Closing an energy window from both sides: 9 electrons in 8 orbitals of the radical [CH2]OC#N

The radical C₂H₂NO (SMILES [CH2]OC#N, with its heavy atoms numbered from the left). It lies in the xy plane. Bond lengths in Å: C1–O 1.35; C3–N 1.15; C1–H5 1.07. We keep 9 electrons in 8 localized ROHF/cc-pVDZ orbitals of the doublet, and freeze the other 20. Filled in the mean field: 1 = σ(C1–O), 2 = sp(O), 3 = σ(C1–H5), 4 = π(C3–N). Half filled: 5 = pz(C1). Empty: 6 = π*(C3–N), 7 = σ*(C1–O), 8 = σ*(C1–H5).

H = Σ h_pq E_pq + ½ Σ (pq|rs)(E_pq E_rs − δ_qr E_ps), where E_pq = a_p†a_q + b_p†b_q, and a and b annihilate up and down electrons. Our bounds are for this finite model, defined by these rounded integrals, with h_pq = h_qp, (pq|rs) = (qp|rs) = (rs|pq) and all others zero. Repulsion integrals under 15 were replaced by their mean field. All energies are in millihartree.
h11 = −4873, h22 = −4270, h33 = −3583, h44 = −2538, h55 = −3239, h66 = −2280, h77 = −3510, h88 = −2640, h12 = −295, h13 = −112, h14 = −36, h16 = 139, h17 = 246, h18 = −47, h23 = −32, h24 = 72, h26 = −204, h27 = 126, h28 = 36, h34 = 8, h37 = −151, h38 = −388, h46 = −294, h47 = −15, h67 = −47, h68 = 25, h78 = −93
(11|11) = 861, (11|22) = 609, (11|33) = 388, (11|44) = 244, (11|55) = 456, (11|66) = 285, (11|77) = 706, (11|88) = 390, (22|22) = 872, (22|33) = 283, (22|44) = 260, (22|55) = 331, (22|66) = 310, (22|77) = 521, (22|88) = 279, (33|33) = 717, (33|44) = 153, (33|55) = 478, (33|66) = 165, (33|77) = 456, (33|88) = 650, (44|44) = 537, (44|55) = 189, (44|66) = 530, (44|77) = 220, (44|88) = 155, (55|55) = 532, (55|66) = 204, (55|77) = 501, (55|88) = 461, (66|66) = 557, (66|77) = 251, (66|88) = 167, (77|77) = 673, (77|88) = 453, (88|88) = 645
(12|12) = 39, (15|15) = 15, (17|17) = 169, (26|26) = 24, (27|27) = 29, (35|35) = 46, (37|37) = 29, (38|38) = 152, (46|46) = 150, (57|57) = 32, (58|58) = 27, (78|78) = 27
(11|12) = 25, (11|16) = −65, (11|17) = −110, (11|26) = 51, (11|27) = −40, (11|37) = 45, (11|38) = 88, (11|46) = 60, (11|67) = 32, (11|78) = 20, (22|12) = 42, (22|16) = −28, (22|17) = −162, (22|26) = 100, (22|28) = −36, (22|37) = 34, (22|38) = 36, (22|46) = 63, (22|67) = 26, (22|78) = 22, (33|12) = 15, (33|16) = −18, (33|17) = 78, (33|18) = 24, (33|23) = −15, (33|26) = 16, (33|27) = −20, (33|38) = 15, (33|46) = 24, (44|16) = 20, (44|17) = −27, (44|26) = −35, (44|38) = 18, (44|46) = −31, (44|47) = 15, (55|16) = −22, (55|17) = 69, (55|26) = 18, (55|27) = −24, (55|38) = 103, (55|46) = 32, (66|12) = −15, (66|16) = 19, (66|17) = −40, (66|26) = −31, (66|38) = 20, (66|46) = −16, (77|12) = 15, (77|16) = −48, (77|17) = −21, (77|26) = 43, (77|27) = −36, (77|37) = 27, (77|38) = 110, (77|46) = 48, (77|47) = −17, (77|67) = 20, (88|16) = −18, (88|17) = 78, (88|18) = 19, (88|26) = 15, (88|27) = −21, (88|46) = 25
(12|17) = −17, (12|27) = −25, (15|57) = 18, (17|26) = −23, (17|38) = 32, (17|67) = −20, (24|46) = −21, (35|57) = 16, (35|58) = 29, (37|78) = 22

We want a narrow window on the energy E of the lowest doublet. Is the lower bound or the trial state more at fault? The variational 2-RDM (two-electron reduced density matrix) lower bound, or bootstrap, is a semidefinite program. Its unknowns are the one- and two-body moments (expectation values), and it minimizes ⟨H⟩ under conditions that the true state meets. The moments that it finds, the minimizer, need not be those of any state. They can be taken real, and averaged over spin rotations and the changes of orbitals' signs that leave H unchanged. For an open shell, averaging over rotations makes the program smaller but the bound weaker. We start with the sum rules ⟨N⟩ = 9, ⟨E_pq N⟩ = 9⟨E_pq⟩ and ⟨S²⟩ = ¾, and with ⟨O†O⟩ ≥ 0 for every O that removes two electrons (the P condition), adds two (Q) or moves one (G). At each step we try further conditions, going on to larger ones, up to a limit, if none gains much. We shortlist them by their results, and from that list keep the cheapest that gains at least two thirds as much as the best. We then try some larger trial states, and take the smallest that would gain more than that condition did. As if full CI were out of reach, we allow at most 1999 coefficients.

For orbital 1, say, α1 = a1†a1, β1 = b1†b1, α1′ = 1 − α1, n1 = E11, m1 = 2 − n1, q1 = n1 − 1, S1 is its spin, and z1, s1 and d1 project on zero, single and double occupation. A configuration lists the number of electrons in each orbital. The upper bound comes from a cheap configuration-interaction (CI) trial state, here CI in the configurations 22221000, 22201200, 22021002, 02221020, 12121011, 22121001, 11221110, 12221010 and 22121010, at −20314.798. Its main configurations, with their weights rounded down, are 22221000 96.2%, 22201200 2.2%, 22021002 0.65%, 02221020 0.45%, 22121001 0.20%, 12121011 0.05%. We start from the minimizer's likeliest configuration, and add others, now and later, in order of their gains in perturbation theory. Numbers are computed in floating point unless they are called proved. Proved bounds are rounded outwards. Unproved energies and gains can be off by 1 in their last digit, as we round them so that they add up. Working uses the printed numbers, an expectation value given without working uses the unrounded moments, and a 0 may be a small number rounded.

Step 1. P, Q and G give −20324.843, which leaves a gap of 10.045. We show a few of the moments, rounded, in units of 10⁻⁴. We mostly pick ones that differ a lot from the trial state's, or that a test below depends on.
moment | meaning | trial state | minimizer
d8 | σ*(C1–H5) doubly occupied | 65 | 98
z3 | σ(C1–H5) empty | 65 | 97
m1n6 | holes in σ(C1–O) times electrons in π*(C3–N) | 3 | 185
n6n7 | electrons in π*(C3–N) times electrons in σ*(C1–O) | 3 | 174
S3·S5 | spin correlation of σ(C1–H5) and pz(C1) | −11 | −22
E71² | a pair from σ(C1–O) to σ*(C1–O) | −1322 | −1550
E53E85 | electrons from σ(C1–H5) to pz(C1) and from pz(C1) to σ*(C1–H5) | −571 | −875
Against the trial state, the minimizer changes the terms of H that move no electrons by +15.91. Among the others, it saves most on moving a pair from σ(C1–O) to σ*(C1–O) (−3.86), then a pair from σ(C1–H5) to σ*(C1–H5) (−3.20), then a pair from π(C3–N) to π*(C3–N) (−3.17).

Erdahl's T1 condition is ⟨O†O + OO†⟩ ≥ 0 for any sum O of products of three annihilators. The three-body terms cancel. T2 is like T1, but for products of a creator followed by two annihilators. The negative eigenvalues of the whole T1 matrix, over spin orbitals, add up to −1581 in those units, with most weight on products of the orbitals 358 (12%), 157 (10%), 378 (6%) and 146 (5%). Those of T2 add up to −7138, led by 3†35 (4%), 7†57 (3%), 3†17 (3%) and 7†38 (3%).

To find the numbered tests, we scan thousands of simple inequalities at the minimizer, and pick a few that it breaks, favouring short ones with a large estimated gain.

(1) This tests the amplitude for moving an electron from σ(C1–H5) to σ*(C1–H5) with the T2 operators u = b8†b5a8, v = a3†a5a8 and w = b8†b3a5, writing (u,v) for ⟨u†v + vu†⟩.
(u,u) = ⟨β5α8β8′ + β5′α8′β8⟩ = ⟨β8 + β5α8 − β5β8 − α8β8⟩ = 98 + 48 − 52 − 98 = −4, which is already impossible
(v,v) = ⟨α3′α5α8 + α3α5′α8′⟩ = ⟨1 − α3′ − α5 − α8 + α3′α5 + α3′α8 + α5α8⟩ = 10000 − 99 − 5004 − 98 + 58 + 98 + 52 = 5007
(w,w) = ⟨β3α5β8′ + β3′α5′β8⟩ = ⟨α5 − β3′α5 + β3′β8 − α5β8⟩ = 5004 − 43 + 98 − 48 = 5011
(u,v) = ⟨a5†b8†b5a3⟩ = −298
(u,w) = ⟨a8†b5†b3a5⟩ = −298
(v,w) = ⟨−a8†b8†b3a3⟩ = 897
For O = 20u + v + w, (O,O) = 400(−4) + 5007 + 5011 + 40(−298) + 40(−298) + 2(897) = −13628, which is impossible. The trial state gives 3979.

(2) The spin of pz(C1) can couple to σ(C1–H5) only while that holds one electron, and S3·S5 is −¾ in a singlet and ¼ in a triplet. So S3·S5 ≥ −¾ s3.
⟨¾ s3 + S3·S5⟩ = ¾(4) + (−22) = −19, which is impossible. The trial state gives 10.5. Mixing in 19/29.5 ≈ 64% of the trial state would repair it, so alone it can close at most that much of the gap.

T2′ extends T2 by letting each of its two squares add its own single annihilators, on any of the same orbitals, to O. Braces limit O to some orbitals. Three sets in braces give the orbitals for each of O's three factors. Doublet or quartet limits O to that spin. We can ask that a few orbitals have a positive reduced density matrix, with only the electron numbers and spins that the other orbitals can complete. Its higher moments are new unknowns, shared with any other condition on those orbitals.
A condition's cost is its number of Lagrange multipliers: one for an equation or inequality, and r(r + 1)/2 for each spin block with r rows, which makes 6304 for P, Q and G. Its least eigenvalue is that of its matrix at the current minimizer, in the moments' units, with a row for each distinct product of operators. Its gain is the rise in the bound when we add it and solve again. A density matrix has a row for each allowed state. Higher moments are chosen to make the least eigenvalue as large as possible, even where kept conditions share them.
To search for good orbitals for a type of condition, we estimate the gains of many choices, solve with up to three of the most promising, and list the best. Other candidates may just take the orbitals of a numbered test. In all we solve with 11 conditions, and list 8.
condition | cost | least eigenvalue | gain
(2) alone | 1 | – | 0.153
(2) for every choice of orbitals | 56 | – | 0.155
density matrix of {3,5,8} | 105 | −5.0 | 1.800
quartet T1 on {1,2,3,5,7,8} | 210 | −22 | 0.398
T1 on {3,7}{3,5,8}{1,3,7,8} | 423 | −43 | 3.139
T2 on {3,5,8} | 423 | −62 | 1.688
density matrix of {3,5,7,8} | 944 | −1.4 | 4.266
T2′ on {1,3,7,8}†{5}{1,3,7,8} | 1039 | −77 | 4.333
We keep T1 on {3,7}{3,5,8}{1,3,7,8}, and the gap falls to 6.906.

We can also lower the upper bound. The trial state has 20 coefficients, one for each spin-adapted configuration, and we try some with more.
trial state | coefficients | fall in energy
the same CI with 22001202, 02201220, 22021020, 20221020, 20221200, 21211200, 22201110 and 02021022 added | 30 | 2.163
CI with a fixed number of electrons in each group of orbitals (2 in {1,7}, 2 in {2}, 2 in {3,8}, 2 in {4,6}, 1 in {5}) | 76 | 0.166
CI with at most one singly occupied orbital | 280 | −2.750
multireference CISD (up to two electrons moved from 22221000 or 22201200) | 470 | 2.873
The condition gained more, so the trial state stays.

Step 2.
moment | meaning | trial state | minimizer
q5 | excess electrons in pz(C1) | 0 | 2
m1n6 | holes in σ(C1–O) times electrons in π*(C3–N) | 3 | 157
m1q5 | holes in σ(C1–O) times excess electrons in pz(C1) | 0 | −25
n6n8 | electrons in π*(C3–N) times electrons in σ*(C1–H5) | 0 | 135
E64² | a pair from π(C3–N) to π*(C3–N) | −2942 | −3161

The negative eigenvalues of T1 add up to −1326, led by 348 (12%), 167 (8%), 456 (7%) and 157 (7%). Those of T2 add up to −5301, led by 6†38 (3%), 7†57 (3%), 6†56 (2%) and 3†35 (2%).

(3) X = α1′ + α5 + β5 − 1 takes integer values, so X(X − 1) ≥ 0.
⟨½X(X − 1)⟩ = ⟨1 − α1′ − α5 − β5 + α1′α5 + α1′β5 + α5β5⟩ = 10000 − 71 − 5001 − 5001 + 33 + 26 + 4 = −10, which is impossible. The trial state gives 0.

(4) An orbital that is empty or doubly occupied acts as a spin ½ (Anderson's pseudospin), which adding a pair flips. W = ¼[(n1 − 1)(n5 − 1) − (E15² + E51²)] is a product of the pseudospins of σ(C1–O) and pz(C1). It is ¼ or −¾ if neither is singly occupied, and otherwise 0. So W ≤ ¼(1 − s5).
⟨¼(1 − s5) − W⟩ = ⟨¼ − ¼ q5 − ¼ s5 + ¼ m1q5 + ½ E51²⟩ = 2500 − ¼(2) − ¼(9994) + ¼(−25) + ½(0) = −5.25, which is impossible. The trial state gives 0.

We solve with 10 conditions, and list 6.
condition | cost | least eigenvalue | gain
density matrix of {1,5} | 15 | −2.7 | 0.044
density matrix of {3,5,8} | 105 | −1.2 | 0.452
T1 on {3,5,7,8} | 220 | −14 | 0.501
T1 on {1,2,4}{1,2,6}{4,6,7} | 583 | −22 | 0.548
T2′ on {1,3,7,8}†{5}{1,3,7,8} | 1039 | −28 | 1.586
T2 on {1,3,7,8}†{3,5,7}{3,5,8} | 1896 | −25 | 1.075
We keep T2′ on {1,3,7,8}†{5}{1,3,7,8}, and the gap falls to 5.320.

trial state | coefficients | fall in energy
the same CI with 22001202 and 02201220 added | 22 | 0.830
the same CI with 22001202, 02201220, 22021020, 20221020, 20221200, 21211200, 22201110 and 02021022 added | 30 | 2.163
CISDT (up to three electrons moved from 22221000) | 984 | 1.999
CI with at most three singly occupied orbitals | 1400 | 1.142
We move to the same CI with 22001202, 02201220, 22021020, 20221020, 20221200, 21211200, 22201110 and 02021022 added, at −20316.961, and the gap falls to 3.157.

Step 3. The unit is now 10⁻⁵.
moment | meaning | trial state | minimizer
m1n6 | holes in σ(C1–O) times electrons in π*(C3–N) | 81 | 1358
m4n8 | holes in π(C3–N) times electrons in σ*(C1–H5) | 67 | 1346
n6n7 | electrons in π*(C3–N) times electrons in σ*(C1–O) | 93 | 1182
n6n8 | electrons in π*(C3–N) times electrons in σ*(C1–H5) | 67 | 1448
E71² | a pair from σ(C1–O) to σ*(C1–O) | −13779 | −14868
Against the trial state, the minimizer changes the terms of H that move no electrons by +7.62. Among the others, it saves most on moving a pair from σ(C1–O) to σ*(C1–O) (−1.84), then an electron from σ(C1–O) to sp(O) (−1.42), then a pair from π(C3–N) to π*(C3–N) (−1.12).

The negative eigenvalues of T1 add up to −12245, led by 456 (9%), 167 (7%), 348 (7%) and 157 (6%). Those of T2 add up to −45268, led by 6†56 (3%), 7†57 (3%), 5†46 (2%) and 6†38 (2%).

(5) This tests the amplitude for moving an electron from π*(C3–N) to σ*(C1–O) with the T2 operators u = b7†a4a6 and v = b7†a4a7.
(u,u) = ⟨α4α6β7′ + α4′α6′β7⟩ = ⟨α6 − α4′α6 + α4′β7 − α6β7⟩ = 2658 − 2603 + 220 − 299 = −24, which is already impossible
(v,v) = ⟨α4α7β7′ + α4′α7′β7⟩ = ⟨α7 − α4′α7 + α4′β7 − α7β7⟩ = 809 − 229 + 220 − 674 = 126
(u,v) = ⟨a7†a6 − a7†a6α4′ − a7†a6β7⟩ = −228 − (−162) − 43 = −109
For O = 2u + v, (O,O) = 4(−24) + 126 + 4(−109) = −406, which is impossible. The trial state gives 188. So alone it can close at most 406/594 ≈ 68% of the gap.

(6) X = α1′ + α2′ + α4′ − α6 takes integer values, so X(X − 1) ≥ 0.
⟨½X(X − 1)⟩ = ⟨α6 + α1′α2′ + α1′α4′ − α1′α6 + α2′α4′ − α2′α6 − α4′α6⟩ = 2658 + 15 + 268 − 342 + 70 − 116 − 2603 = −50, which is impossible. The trial state gives 0.

We solve with 19 conditions, and list 9. From a long list like this one we also drop some at random, but never the best of all.
condition | cost | least eigenvalue | gain
(5) alone | 1 | – | 0.043
(6) alone | 1 | – | 0.031
(5) with any coefficients | 3 | −82 | 0.046
density matrix of {1,2,4,6} | 944 | −7.2 | 0.492
quartet T1 | 1596 | −181 | 0.208
density matrices of {1,4,6,7} and {2,4,6,7} | 1888 | −7.6 | 0.704
T2 on {1,3,7,8}†{3,5,7}{3,5,8} | 1896 | −90 | 0.038
T1 on {1,2,4,5,6,7} | 2695 | −490 | 0.472
quartet T2 on {1,3,4,6,7}†{1,3,4,6,7,8}{2,3,4,6,7,8} | 5565 | −265 | 0.362
The last addition has cut the gain of T2 on {1,3,7,8}†{3,5,7}{3,5,8} from 1.075 to 0.038. We keep the density matrix of {1,2,4,6}, and the gap falls to 2.665.

trial state | coefficients | fall in energy
the same CI with 11221020, 22101201, 12121020 and 12211200 added | 38 | 0.456
the same CI with 11221020, 22101201, 12121020, 12211200, 12121002, 12201210, 12101211 and 02121021 added | 49 | 0.670
multireference CISD (up to two electrons moved from 22221000, 22201200 or 22021002) | 657 | 0.912
CISDTQ (up to four electrons moved from 22221000) | 1835 | 1.002
We move to the same CI with 11221020, 22101201, 12121020, 12211200, 12121002, 12201210, 12101211 and 02121021 added, at −20317.631, and the gap falls to 1.995.

Step 4. The unit is now 10⁻⁴.
moment | meaning | trial state | minimizer
d6 | π*(C3–N) doubly occupied | 253 | 263
m4n8 | holes in π(C3–N) times electrons in σ*(C1–H5) | 8 | 120
n6n8 | electrons in π*(C3–N) times electrons in σ*(C1–H5) | 8 | 123
E76 | an electron from π*(C3–N) to σ*(C1–O) | −24 | −54
E71² | a pair from σ(C1–O) to σ*(C1–O) | −1411 | −1461

The negative eigenvalues of T1 add up to −877, led by 456 (13%), 157 (10%), 348 (6%) and 146 (5%). Those of T2 add up to −3197, led by 6†56 (4%), 7†57 (3%), 5†46 (3%) and 4†45 (3%).

(7) This tests the amplitude for moving an electron from π*(C3–N) to σ*(C1–O) with the T2 operators u = b6†a6a7 and v = b7†a6a7.
(u,u) = ⟨α6β6′α7 + α6′β6α7′⟩ = ⟨β6 − α6β6 + α6α7 − β6α7⟩ = 268 − 263 + 7 − 8 = 4
(v,v) = ⟨α6α7β7′ + α6′α7′β7⟩ = ⟨β7 + α6α7 − α6β7 − α7β7⟩ = 77 + 7 − 8 − 64 = 12
(u,v) = ⟨b7†b6 − b7†b6α6 − b7†b6α7⟩ = −27 − (−17) − 2 = −12
For O = 3u + 2v, (O,O) = 9(4) + 4(12) + 12(−12) = −60, which is impossible. The trial state gives 49. So alone it can close at most 60/109 ≈ 55% of the gap.

We solve with 9 conditions, and list 7.
condition | cost | least eigenvalue | gain
(7) alone | 1 | – | 0.018
(7) for every choice of orbitals | 56 | – | 0.018
T1 on {1,2,3,7,8} | 875 | −12 | 0.294
quartet T1 | 1596 | −14 | 0.136
density matrices of {1,4,6,7} and {2,4,6,7} | 1888 | −0.17 | 0.268
T2′ on {1,3,7,8}†{1,3,8}{3,7,8} | 2380 | −12 | 0.224
T1 on {1,3,5,8}{2,5,6,7,8}{1,3,4,5,7,8} | 8631 | −53 | 0.459
We keep T1 on {1,3,5,8}{2,5,6,7,8}{1,3,4,5,7,8}, and the gap falls to 1.536.

trial state | coefficients | fall in energy
the same CI with 21221010 and 22201101 added | 53 | 0.048
CISD (up to two electrons moved from 22221000) | 278 | −1.099
multireference CISD (up to two electrons moved from 22221000 or 22201200) | 470 | 0.040
multireference CISD (up to two electrons moved from 22221000, 22201200 or 22021002) | 657 | 0.242
The condition gained more, so the trial state stays.

Step 5. The unit is now 10⁻⁵.
moment | meaning | trial state | minimizer
d6 | π*(C3–N) doubly occupied | 2528 | 2611
m4n8 | holes in π(C3–N) times electrons in σ*(C1–H5) | 81 | 887
n6n8 | electrons in π*(C3–N) times electrons in σ*(C1–H5) | 81 | 932
E71 | an electron from σ(C1–O) to σ*(C1–O) | 1212 | 1317
E76 | an electron from π*(C3–N) to σ*(C1–O) | −236 | −452
Against the trial state, the minimizer changes the terms of H that move no electrons by +3.77. Among the others, it saves most on moving an electron from σ(C1–O) to σ*(C1–O) (−0.63), then a pair from σ(C1–O) to σ*(C1–O) (−0.55), then a pair from π(C3–N) to π*(C3–N) (−0.54).

The negative eigenvalues of T1 add up to −859, led by 146 (18%), 246 (10%), 177 (9%) and 267 (7%). Those of T2 add up to −5188, led by 7†46 (5%), 6†67 (4%), 3†17 (4%) and 6†46 (4%).

(8) This tests the amplitude for moving an electron from π*(C3–N) to σ*(C1–O) with the T2 operators u = b6†a1a6, v = b6†a1a7 and w = b6†a2a7.
(u,u) = ⟨α1α6β6′ + α1′α6′β6⟩ = ⟨α6 − α1′α6 + α1′β6 − α6β6⟩ = 2651 − 56 + 48 − 2611 = 32
(v,v) = ⟨α1β6′α7 + α1′β6α7′⟩ = ⟨α7 + α1′β6 − α1′α7 − β6α7⟩ = 750 + 48 − 616 − 55 = 127
(w,w) = ⟨α2β6′α7 + α2′β6α7′⟩ = ⟨α7 + α2′β6 − α2′α7 − β6α7⟩ = 750 + 40 − 62 − 55 = 673
(u,v) = ⟨a7†a6 − a7†a6α1′ − a7†a6β6⟩ = −226 − 6 − (−160) = −72
(u,w) = ⟨a2†a7†a6a1⟩ = 79
(v,w) = ⟨−a2†a1β6 + a2†a1α7⟩ = −23 + 94 = 71
For O = 6u + 3v − w, (O,O) = 36(32) + 9(127) + 673 + 36(−72) − 12(79) − 6(71) = −998, which is impossible. The trial state gives 1084. So alone it can close at most 998/2082 ≈ 48% of the gap.

We solve with 12 conditions, and list 9.
condition | cost | least eigenvalue | gain
(8) alone | 1 | – | 0.013
T1 on {1,2,3,7,8} | 875 | −40 | 0.151
quartet T1 | 1596 | −33 | 0.057
T1 on {1,2,3,4,6,7} | 2695 | −42 | 0.249
T2 on {1,6,7}†{1,2,6,7}{1,4,6,7} | 2880 | −42 | 0.066
T2′ on {1,2,3,4,6,7}†{4,6,7}{1,2,6,7} | 10263 | −71 | 0.181
T2′ on {1,3,5,7,8} | 10455 | −137 | 0.386
all of T1 | 15792 | −56 | 0.381
T2′ on {1,2,4,6,7,8}†{1,2,3,4,7}{1,3,4,6,7} | 27966 | −130 | 0.467
We keep T2′ on {1,3,5,7,8}, and the gap falls to 1.150.

trial state | coefficients | fall in energy
the same CI with 21221010 and 22201101 added | 53 | 0.048
the same CI with 21221010, 22201101, 12221001, 22101210, 01221120, 20201220, 12021012 and 22211100 added | 64 | 0.125
multireference CISD (up to two electrons moved from 22221000 or 22201200) | 470 | 0.040
CISDTQ (up to four electrons moved from 22221000) | 1835 | 0.332
The condition gained more, so the trial state stays.

Step 6. The unit is now 10⁻⁴.
moment | meaning | trial state | minimizer
m3n6 | holes in σ(C1–H5) times electrons in π*(C3–N) | 8 | 97
m4n8 | holes in π(C3–N) times electrons in σ*(C1–H5) | 8 | 91
n6n8 | electrons in π*(C3–N) times electrons in σ*(C1–H5) | 8 | 95
E21 | an electron from σ(C1–O) to sp(O) | 13 | 23
E64² | a pair from π(C3–N) to π*(C3–N) | −3116 | −3154

The negative eigenvalues of T1 add up to −72, led by 146 (20%), 246 (9%), 147 (7%) and 167 (6%). Those of T2 add up to −455, led by 7†46 (6%), 6†46 (5%), 6†67 (4%) and 6†16 (4%).

We solve with 6 conditions, and list 5.
condition | cost | least eigenvalue | gain
density matrix of {1,4,6,7} | 944 | −0.09 | 0.151
quartet T1 | 1596 | −3.2 | 0.050
all of T1 | 15792 | −4.3 | 0.235
T2′ on {1,2,4,6,7,8}†{1,2,3,4,7}{1,3,4,6,7} | 27966 | −13 | 0.366
T2 on {1,2,3,4,6,7,8}†{1,4,7}{1,2,3,4,6,7,8} | 32361 | −6.3 | 0.230
We keep T2′ on {1,2,4,6,7,8}†{1,2,3,4,7}{1,3,4,6,7}, and the gap falls to 0.784.

trial state | coefficients | fall in energy
the same CI with 21221010, 22201101, 12221001, 22101210, 01221120, 20201220, 12021012 and 22211100 added | 64 | 0.125
multireference CISD (up to two electrons moved from 22221000 or 22201200) | 470 | 0.040
multireference CISD (up to two electrons moved from 22221000, 22201200 or 22021002) | 657 | 0.242
CISDTQ (up to four electrons moved from 22221000) | 1835 | 0.332
The condition gained more, so the trial state stays.

We stop here, at our limit of six steps.

These six additions cost 49458. Leaving out each addition in turn would lose 0.000, 0.000, 0.009, 0.057, 0.285 and 0.366. So T2′ on {1,3,7,8}†{5}{1,3,7,8}, for one, could now be dropped. For comparison, with the last trial state, P, Q and G would leave 1.646 with all of T1 at a cost of 15792, or 0.378 with all of T2′ at a cost of 164856.

For the member of the multiplet with Sz = S, which S₊ annihilates, instead of the average over rotations, P, Q and G alone would cost 18200 and leave an energy gap of 2.747.

For the conditions that we kept, the Lagrange multipliers write H as a constant plus terms with nonnegative expectation values (a sum-of-squares certificate, too long to print). Rounding them and the trial state, checking in exact arithmetic and rounding the result outwards proves −20318.415 ≤ E ≤ −20317.630.
Evaluating the certificate in the trial state shows where the remaining gap is, rounded so as to add up: 0.006 in P, 0.045 in Q, 0.175 in G, 0.019 in the density matrix of {1,2,4,6}, 0.046 in T1 on {1,3,5,8}{2,5,6,7,8}{1,3,4,5,7,8}, 0.167 in T2′ on {1,3,5,7,8} and 0.326 in T2′ on {1,2,4,6,7,8}†{1,2,3,4,7}{1,3,4,6,7}. The other conditions have under 0.001 each. Full CI, which is affordable here, gives −20317.972, so 0.341 of the gap is the trial state's own error.